Bounds on the magnetization of the extended Hubbard model of polypentalene ladder

An infinite chain of C3H units is modelled by one π orbital on each of the sites A, B, C (carbon). Each cell's bonds, with the far end's cell offset in brackets, are of three types:
  α: A–C, C–B(1), with t = 2.4
  β: B–A(1), with t = 2.4
  γ: A–B, with t = 2.2
Coordination numbers are 3 for A and B, and 2 for C.

  H = Σ_bonds [−t T_ij + V q_i q_j] + Σ_sites (U/2) q_i²,

with T_ij = Σ_σ (c†_iσ c_jσ + h.c.) and q_i = n_i − 1. Here V = 4 and U = 10. Energies are in eV. There is n = 1 electron per site. Let m be twice the total Sᶻ per site, and e(m) the lowest energy per site at that m. How large can m be in a ground state, with and without a field term −b m?

Bounds are rounded outwards (lower ones down, upper ones up), the lines' intercepts down and trial values Φ up; a tiny safety margin can shift even round values. Percentages come from the printed numbers, and the percentage of saturation is rounded up.

Lower bounds come from Anderson's argument. In a symmetry-averaged state equivalent terms have equal means, so one cell of H − μ Σ q_i − 2bSᶻ has the same mean as any cluster operator h with the same total coefficient for each type of term. That mean is at least the lowest level of h over all particle numbers. The equivalent sites are A ~ B. The coefficients are optimized on the sites B0 A1 B1 C1, and then on C0 A1 B1 C1 A2 B2 C2, there with T_ij and S_i·S_j allowed on further pairs (S_i the spin at i), in 4 s a point. Sites are named by position, so B1 is site B of cell 1. Upper bounds are from matrix-product states of bond dimension up to 56. The gap between the two is given relative to the energy 1.973 that the lowest trial state gains over uncorrelated sites, filled at random so as to minimize just the on-site terms. These have energy 0.

At m = 1/9, with sites numbered from 1 as listed, the coefficients on four sites, at μ = 0 and b = 1.11, round to
  h = −4.8 T_24 − 2.4 T_12 − 2.2 T_23 + 0.97 q_1² + 8.43 q_2² + 0.6 q_3² + 5 q_4² + 8 q_2 q_4 + 4 q_1 q_2 + 4 q_2 q_3 + 0.1 Sᶻ_1 − 4.62 Sᶻ_2 + 0.08 Sᶻ_3 − 2.22 Sᶻ_4.
With 0, 1, 2, … electrons the lowest levels are about 31.00, 2.25, −8.943, −8.83, −8.943, −8.83, −8.943, 2.25, 31.00. The proved minimum gives e ≥ [−8.9429 + 1.11 × 1/3]/3 ≥ −2.858.

At m = 7/9, the coefficients on four sites, at μ = 0 and b = 4.39, round to
  h = −4.8 T_24 − 2.4 T_12 − 2.2 T_23 + 0.53 q_1² + 9.17 q_2² + 0.3 q_3² + 5 q_4² + 8 q_2 q_4 + 4 q_1 q_2 + 4 q_2 q_3 − 3.09 Sᶻ_1 − 11.64 Sᶻ_2 − 2.83 Sᶻ_3 − 8.78 Sᶻ_4.
The levels are about 31.00, −1.87, −10.09, −12.23, −13.170, −12.23, −10.09, −1.87, 31.00. The proved minimum gives e ≥ [−13.1701 + 4.39 × 7/3]/3 ≥ −0.976.

The table's other lower bounds, including all those on 7 sites, come from separate certificates that are not shown. Unless stated otherwise, what follows uses the better lower bound in each row. Full polarization is m = 1. Each certificate holds at every m, as a line of slope b below e(m).
m | lower bound, 4 sites | lower bound, 7 sites | upper bound | gap | the better bound's line
0 | −2.926 | −2.466 | −1.973 | 25% | −2.466
1/9 | −2.858 | −2.423 | −1.935 | 25% | −2.494 + 0.637m
1/3 | −2.519 | −2.086 | −1.751 | 17% | −2.77 + 2.051m
5/9 | −1.951 | −1.485 | −1.256 | 12% | −3.167 + 3.027m
2/3 | −1.464 | −1.144 | −0.974 | 8.6% | −3.25 + 3.158m
7/9 | −0.976 | −0.766 | −0.660 | 5.4% | −3.444 + 3.443m
The fully polarized state is a single product state, with e(1) = 0 exactly.

Without a field, no line may lie above a trial energy at the ground state's m. Here the state with m = 0 reaches −1.973, so m ≤ (−1.973 + 2.770)/2.051 ≤ 0.39. That is 39% of saturation at most. By convexity and spin reversal e(0) is the minimum, so full polarization costs at least 0.000 + 1.973 = 1.973 and at most 0.000 + 2.466 = 2.466 eV per site. To beat the state with m = 7/9, saturation needs b ≥ (0.000 + 0.660)/(2/9) ≥ 2.970.

In a field, m minimizes e − bm. A line a + sm and a trial value Φ of e − bm then require a + (s − b)m ≤ Φ.
  At b = 0.7 the state with m = 1/9 reaches −2.012, so m ≤ (−2.012 + 3.167)/(3.027 − 0.7) ≤ 0.50.
  At b = 1.4 the state with m = 1/3 reaches −2.217, so m ≤ (−2.217 + 3.167)/(3.027 − 1.4) ≤ 0.59.
  At b = 2.1 the state with m = 1/3 reaches −2.451, so m ≤ (−2.451 + 3.444)/(3.443 − 2.1) ≤ 0.74.
  At b = 2.8 the state with m = 2/3 reaches −2.840, so m ≥ (−2.840 + 2.494)/(0.637 − 2.8) ≥ 0.15 and m ≤ (−2.840 + 3.444)/(3.443 − 2.8) ≤ 0.94.

Convexity also brackets the field that holds a given m between chords (lower limits under 0.01 are left out):
  m = 1/9: b ≤ (−0.974 + 2.423)/(5/9) ≤ 2.61
  m = 1/3: b ≤ (0.000 + 2.086)/(2/3) ≤ 3.13
  m = 5/9: b ≥ (−1.485 + 1.751)/(2/9) ≥ 1.19 and b ≤ (0.000 + 1.485)/(4/9) ≤ 3.35
  m = 2/3: b ≥ (−1.144 + 1.751)/(1/3) ≥ 1.82 and b ≤ (0.000 + 1.144)/(1/3) ≤ 3.44
  m = 7/9: b ≥ (−0.766 + 1.751)/(4/9) ≥ 2.21 and b ≤ (0.000 + 0.766)/(2/9) ≤ 3.45